Second-order bounds on the double occupancy of H in the methyl anion

The methyl anion, CH₃⁻, has three equal bonds from C, spaced evenly about the z axis at the polar angle ∠HCz, one of them in the yz plane. It has C–H = 1.14 Å and ∠HCz = 62°. Ĥ is the Coulomb Hamiltonian of 8 electrons (2 more are frozen) in 7 orbitals: 2a₁² 1e⁴ 3a₁² of Hartree–Fock (RHF) in aug-cc-pVDZ, and the 3 virtual combinations closest to the STO-3G space. Its rounded integrals define a finite-basis problem, not the continuum one. Energies are in Eh, with totals counted from E(RHF) = −39.508 Eh. The Fock levels are 2a₁ −0.615 (54% on C), 1e −0.234 (54% on H), 3a₁ −0.046 (94% on C), 2e 0.873 (54% on C) and 4a₁ 0.942 (52% on C). Percentages are uncertified weights of orbitals on sets of like atoms and, below, of vectors in excitations i → a of the RHF determinant (only the largest are listed).

ψ is the lowest of 260 ¹A′ states (in Cs), and A is the double occupancy of H, n↑n↓ in its atomic 1s orbital, averaged over the 3 such atoms. Operators are projected on these states. Atomic orbitals are the valence STO-3G functions, projected on the active orbitals and Löwdin-orthogonalized. Enclose ⟨A⟩ in ψ with a width quadratic in the error of the trial states φ: configuration interaction truncated by excitation rank. A sharp floor under the second level may be used. Bounds are rounded outwards. Widths are taken from the printed bounds; other table entries, intermediate steps and diagnostics use unrounded values.

As exceptions, shares of the width and ratios quoted in the text come from the printed numbers. The bound s on the sine of φ's angle to ψ is rounded up.

On the ¹A′ states, verified factorizations give A₋ = 0 ≤ A ≤ A₊ = 1. The second ¹A′ level (93% 3a₁ → 2e), rounded down, is β = 0.501. A verified Cholesky factorization of Ĥ − β plus a rank-one term proves that only ψ lies below it (this step needs the whole matrix, and is not timed below). Let E and a be the means in φ, r = (Ĥ − E)φ, σ = ‖r‖ and f = (A − a)φ. By Temple and Eckart, the sine of φ's angle to ψ is at most s = σ/√(σ² + (β − E)²).

For x ⊥ φ, subtracting [Ĥ, |x⟩⟨φ| − |φ⟩⟨x|] from A leaves ⟨A⟩ unchanged since ψ is an eigenstate (the hypervirial theorem). In φ, the mean becomes a′ = a − 2⟨r, x⟩ and the spread ρ = ‖f − Kx‖, where K is Ĥ − E projected off φ. Splitting ψ along and across φ then puts ⟨A⟩ between a′ ∓ 2sρ + s²(A∓ − a′ ∓ 2σ‖x‖), and solving Kx ≈ f removes the term linear in s.

CISDT has E = −0.0546 and σ = 0.06239, so s = 0.06239/√(0.06239² + 0.5556²) ≈ 0.112. It has a = 0.2381, ‖f‖ = 0.2346 and ⟨r, f⟩ = 0.00168. On f, K has mean 1.2466 and root mean square 1.2955, so the best multiple is x = (1.2466/1.2955²) f = 0.743 f, with ρ = 0.2346×√(1 − (1.2466/1.2955)²) ≈ 0.064. With x minimizing ρ among m vectors f, Kf, …:
m | ms | ρ | ‖x‖ | a′ | 2sρ | lower | upper
0 | – | 0.235 | 0 | 0.2381 | 0.0524 | 0.18 | 0.30
1 | 2 | 0.0639 | 0.174 | 0.2356 | 0.0143 | 0.218 | 0.260
2 | 4 | 0.0260 | 0.199 | 0.2359 | 0.00580 | 0.226 | 0.252
4 | 8 | 0.00489 | 0.207 | 0.2359 | 0.00109 | 0.231 | 0.247
8 | 11 | 0.000150 | 0.208 | 0.2359 | 3.34×10⁻⁵ | 0.232 | 0.246
16 | 15 | 1.17×10⁻⁷ | 0.208 | 0.2359 | 2.60×10⁻⁸ | 0.232 | 0.246

At m = 8 the bounds are 0.2359 − 3.34×10⁻⁵ − 0.0125×(0.236 + 0.026) and 0.2359 + 3.34×10⁻⁵ + 0.0125×(0.764 + 0.026). The two terms in ρ are then 0.48% of the width, against 87% at m = 0. The last x is 59% 1e → 2e, 14% 2a₁ → 4a₁ and 5.8% 1e² → 2e², and its largest contributions to a′ − a are −0.00057 (2a₁ 1e³ → 2e³ 4a₁), −0.00046 (2a₁² 1e² → 2e² 4a₁²) and −0.00028 (1e⁴ → 2e⁴).

Diagonalization gives 0.235940, from which these errors are counted. Each row uses the first m within 15% of its best width, and the last column divides its width by 0.0481, the distance from RHF's 0.2840 to the uncertified true 0.2359 (A₋ or A₊ marks a bound no better than that):
φ | dimension | σ | s | error of a | of the last a′ | width at m = 0 | m used | lower | upper | relative width
RHF | 1 | 0.309 | 0.525 | 0.048 | −0.0033 | 0.76 | 4 | 0.11 | 0.50 | 8.1
CISD | 51 | 0.0669 | 0.120 | 0.0011 | 3.5×10⁻⁵ | 0.14 | 8 | 0.232 | 0.248 | 0.33
CISDT | 134 | 0.0624 | 0.112 | 0.0021 | −7.7×10⁻⁶ | 0.12 | 8 | 0.232 | 0.246 | 0.29
CISDTQ | 222 | 0.00806 | 0.0145 | −8.9×10⁻⁶ | 2.7×10⁻⁷ | 0.014 | 8 | 0.23588 | 0.23611 | 0.0048
CISDTQ5 | 253 | 0.00536 | 0.00963 | 1.8×10⁻⁵ | −1.7×10⁻⁸ | 0.0092 | 8 | 0.235915 | 0.236013 | 0.0020

From CISD to CISDTQ5, s falls 12-fold, the plain width 15-fold and the corrected one 160-fold. The RHF value, 0.2839773, is first excluded by CISD, and CISDTQ5 proves that correlation in this space lowers ⟨A⟩ by 0.047964 to 0.048063.

Changing C–H from 1.14 Å, with new orbitals, CISDTQ5 gives:
C–H | RHF | range | s | m | ρ | a′ | lower | upper
1.00 Å | 0.256 | [0, 1] | 0.0055 | 8 | 6.2×10⁻⁵ | 0.217956 | 0.217949 | 0.217981
1.30 Å | 0.316 | [0, 1] | 0.017 | 8 | 0.00037 | 0.25508 | 0.25500 | 0.25531
1.50 Å | 0.357 | [0, 1] | 0.031 | 8 | 0.00072 | 0.2772 | 0.2769 | 0.2780
1.80 Å | 0.412 | [0, 1] | 0.061 | 8 | 0.0013 | 0.3018 | 0.3004 | 0.3046

So ⟨A⟩ rises at each step from 1.00 Å to 1.80 Å.